Barta's bound for the Heisenberg model on a 10-site fragment of the square lattice

For 10 spins 1/2, H = Σ Sᵢ·Sⱼ over 12 bonds: 1–2, 1–6, 2–3, 2–7, 3–4, 3–8, 4–9, 5–6, 6–7, 7–8, 8–9, 9–10. Bound the lowest energy E with total Sᶻ = 0, and the step from E to the lowest energy with Sᶻ = 1.

Bounds are rounded outwards (lower ones down, upper ones up) unless marked “about”. Errors and the step's range come from the printed bounds.

Rotating the sublattice {1,3,5,7,9} by π about z (Marshall) makes every exchange element −1/2, so E ≥ min Hψ/ψ for any ψ > 0 on the 252 configurations with 5 spins down. By Lieb–Mattis the ground state has spin (5 − 5)/2 = 0, so E is its energy. If a counts antiparallel bonds, ψ = 1 has Hψ/ψ = 3 − a. As a is at most 12 and averages 12×2×5×5/(10×9) = 20/3, −9 ≤ E ≤ −3.666.

Take ψ = tᵃ with t = 1.31. Exchanging an antiparallel bond's spins adds −½t^(the change in a) to the diagonal energy. The worst configuration at each a:
a | configurations | down spins of the worst | Hψ/ψ
12 | 2 | {1,3,5,7,9} | −3 − ½(2t⁻² + 4t⁻³ + 6t⁻⁴) ≥ −5.492
10 | 6 | {1,3,6,7,9} | −2 − ½(t² + t⁻¹ + 3t⁻² + 2t⁻³ + 3t⁻⁴) ≥ −5.068
9 | 24 | {2,3,5,7,9} | −1.5 − ½(t³ + 2 + t⁻¹ + 3t⁻² + t⁻³ + t⁻⁴) ≥ −5.272
8 | 44 | {1,3,5,8,9} | −1 − ½(t⁴ + 3 + 4t⁻¹) ≥ −5.500
7 | 52 | {1,4,6,7,9} | −0.5 − ½(t³ + t² + t + 4) ≥ −5.138
6 | 68 | {1,6,7,8,9} | −½(t⁴ + 2t² + 2t + 1) ≥ −4.999
5 | 36 | {1…5} | 0.5 − ½(2t⁴ + t³ + t + 1) ≥ −4.725
4 | 18 | {3,4,5,8,9} | 1 − ½(2t⁴ + 2t²) ≥ −3.662
2 | 2 | {1,2,5,6,7} | 2 − ½(2t⁴) ≥ −0.945
So E ≥ −5.500. Raising t worsens the row a = 8, and lowering it a = 12. Numerically, those values of a hold 23% and 26% of the true state's weight.

For comparison, H is the sum of the stars of 1, 2 and 3 bonds around {1,3,5,7,9}, with the minima −(1 + 2)/4, −(2 + 2)/4 and −(3 + 2)/4, so E ≥ −0.75 − 1 − 3×1.25 = −5.5.

The eigenvector certifies −4.86159 ≤ E ≤ −4.86158. Barta's and Rayleigh's bounds, each optimized, with parameters counted after symmetry and errors relative to that upper end:
  tᵃ (1 parameter): −5.497 (13%) and −4.703 (3.3%)
  a factor per bond (7 parameters): −5.182 (6.6%) and −4.781 (1.7%)
  + pairs at distance 2 (14 parameters): −5.096 (4.8%) and −4.817 (0.92%)
  + all pairs (20 parameters): −4.990 (2.6%) and −4.836 (0.53%)
Rayleigh's best t is about 1.456, and at its unrounded value Barta's bound is about −6.8.

With 4 spins down, such functions give [−4.779, −4.6625]. So by them alone the singlet–triplet gap lies between −4.779 + 4.836 = 0.057 and −4.6625 + 4.99 = 0.3275. That sector's eigenvector certifies [−4.66715, −4.66714], and the two eigenvectors narrow the difference to [0.19443, 0.19445].